Lowest subband of a pair of parallel wires with 200 meV barriers

In this cross-section the outer rectangles reach to infinity. The inner columns are 4, 3 and 4 nm wide, and the inner row is 6 nm high.

  1    2    3    4    5
  6   [7]   8   [9]  10
 11   12   13   14   15

Brackets mark the well material, with V = 0 and effective mass m = 0.2. Elsewhere V = 200 meV and m = 0.22. Bound the lowest level E of −∇·c∇ + V in the plane, where c = (38.1/m) meV·nm². Where is the coarse lower bound's slack?

Bounds are rounded outwards (lower ones down, upper ones up). Gaps come from the printed bounds.

In meV and nm, c = 190.5 in the well and 173.2 outside. Motion along any one column or row costs at least that line's one-dimensional lowest level ε.

line | well widths | ε ≥
column 1, 6, 11 | no well | 200
column 2, 7, 12 | 6 nm | 28.7
column 3, 8, 13 | no well | 200
column 4, 9, 14 | 6 nm | 28.7
column 5, 10, 15 | no well | 200
row 1, 2, 3, 4, 5 | no well | 200
row 6, 7, 8, 9, 10 | 4 nm and 4 nm | 48.4
row 11, 12, 13, 14, 15 | no well | 200

With ε as the potential along the other axis, and the smaller c throughout, the adiabatic bound is E ≥ 72.5 by columns and 73.8 by rows. Hard walls around a 4×6 nm rectangle give E ≤ 190.5×13π²/144 ≤ 169.8, already a bound state.

Hersch's method gives each shared border its own number p, and adds p∫ψ² over that border to the energy on one side and −p∫ψ² on the other, which changes nothing in total. Each rectangle then separates into intervals with these Robin coefficients at their ends (c∂ψ/∂n + pψ = 0), and E is at least the lowest rectangle's level. The table gives each interval's two coefficients and its ground state, with rounded constants and coordinates measured within the rectangle, and adds up the exact levels, each rounded down.

rectangle | x ends: ground state | y ends: ground state | level ≥
1 | (open, −97.9): exp(0.565x) | (−109.2, open): exp(−0.631y) | 200 − 55.4 − 68.9 = 75.7
2 | (97.9, 72.6): cos(0.426x − 0.93) | (−164.1, open): exp(−0.948y) | 200 + 31.3 − 155.5 = 75.8
3 | (−72.6, −72.6): cosh(0.591x − 0.89) | (−105, open): exp(−0.606y) | 200 − 60.5 − 63.7 = 75.8
4 | (72.6, 97.9): cos(0.426x − 0.78) | (−164.1, open): exp(−0.948y) | 200 + 31.3 − 155.5 = 75.8
5 | (−97.9, open): exp(−0.565x) | (−109.2, open): exp(−0.631y) | 200 − 55.4 − 68.9 = 75.7
6 | (open, −158.9): exp(0.918x) | (109.2, 109.2): sin(0.353y + 0.51) | 200 − 145.8 + 21.6 = 75.8
7 | (158.9, 139.5): sin(0.500x + 0.54) | (164.1, 164.1): sin(0.384y + 0.42) | 47.7 + 28.0 = 75.7
8 | (−139.5, −139.5): cosh(0.916x − 1.4) | (105, 105): sin(0.349y + 0.52) | 200 − 145.3 + 21.1 = 75.8
9 | (139.5, 158.9): sin(0.500(4−x) + 0.54) | (164.1, 164.1): sin(0.384y + 0.42) | 47.7 + 28.0 = 75.7
10 | (−158.9, open): exp(−0.918x) | (109.2, 109.2): sin(0.353y + 0.51) | 200 − 145.8 + 21.6 = 75.8
11 | (open, −97.9): exp(0.565x) | (open, −109.2): exp(0.631y) | 200 − 55.4 − 68.9 = 75.7
12 | (97.9, 72.6): cos(0.426x − 0.93) | (open, −164.1): exp(0.948y) | 200 + 31.3 − 155.5 = 75.8
13 | (−72.6, −72.6): cosh(0.591x − 0.89) | (open, −105): exp(0.606y) | 200 − 60.5 − 63.7 = 75.8
14 | (72.6, 97.9): cos(0.426x − 0.78) | (open, −164.1): exp(0.948y) | 200 + 31.3 − 155.5 = 75.8
15 | (−97.9, open): exp(−0.565x) | (open, −109.2): exp(0.631y) | 200 − 55.4 − 68.9 = 75.7

Hence E ≥ 75.7, set by rectangles 1, 5, 7, 9, 11 and 15. Subdividing tightens this. Each row below uses the optimal p on its grid for the lower bound, and Rayleigh–Ritz with piecewise biquadratic functions for the upper one. Those end in exponential tails.

parts per inner side | per open side | numbers p | lower | upper | gap/upper | time
1 | 1 | 22 | 75.79 | 76.21 | 0.55% | 9 ms
2 | 2 | 104 | 75.81 | 76.12 | 0.41% | 20 ms
4 | 4 | 448 | 75.866 | 75.935 | 0.091% | 50 ms
8 | 8 | 1856 | 75.885 | 75.897 | 0.016% | 0.2 s
16 | 17 | 8068 | 75.8912 | 75.8937 | 0.0033% | 1.1 s

Against 75.8937, the adiabatic 73.8 is 2.8% too low, Hersch's 75.7 is 0.26% too low, and the hard-wall value is 2.24 times as high.

With undivided rectangles, the best p makes all 15 levels equal, and their Lagrange multipliers act as probabilities. On the best trial state the 15 inequalities have a total slack of 75.8937 − 75.79 ≈ 0.10. The shares, uncertified, are:

rectangle | multiplier | trial probability | slack
7, 9 (each) | 42.5% | 42.5% | 4.2%
8 | 6.0% | 6.1% | 13.6%
6, 10 (each) | 2.1% | 2.1% | 5.3%
2, 4, 12, 14 (each) | 0.9% | 1.0% | 6.2%
3, 13 (each) | 0.3% | 0.2% | 10.7%
1, 5, 11, 15 (each) | 0.1% | 0.1% | 5.3%
sum as rounded | 99.8% | 100.1% | 100.0%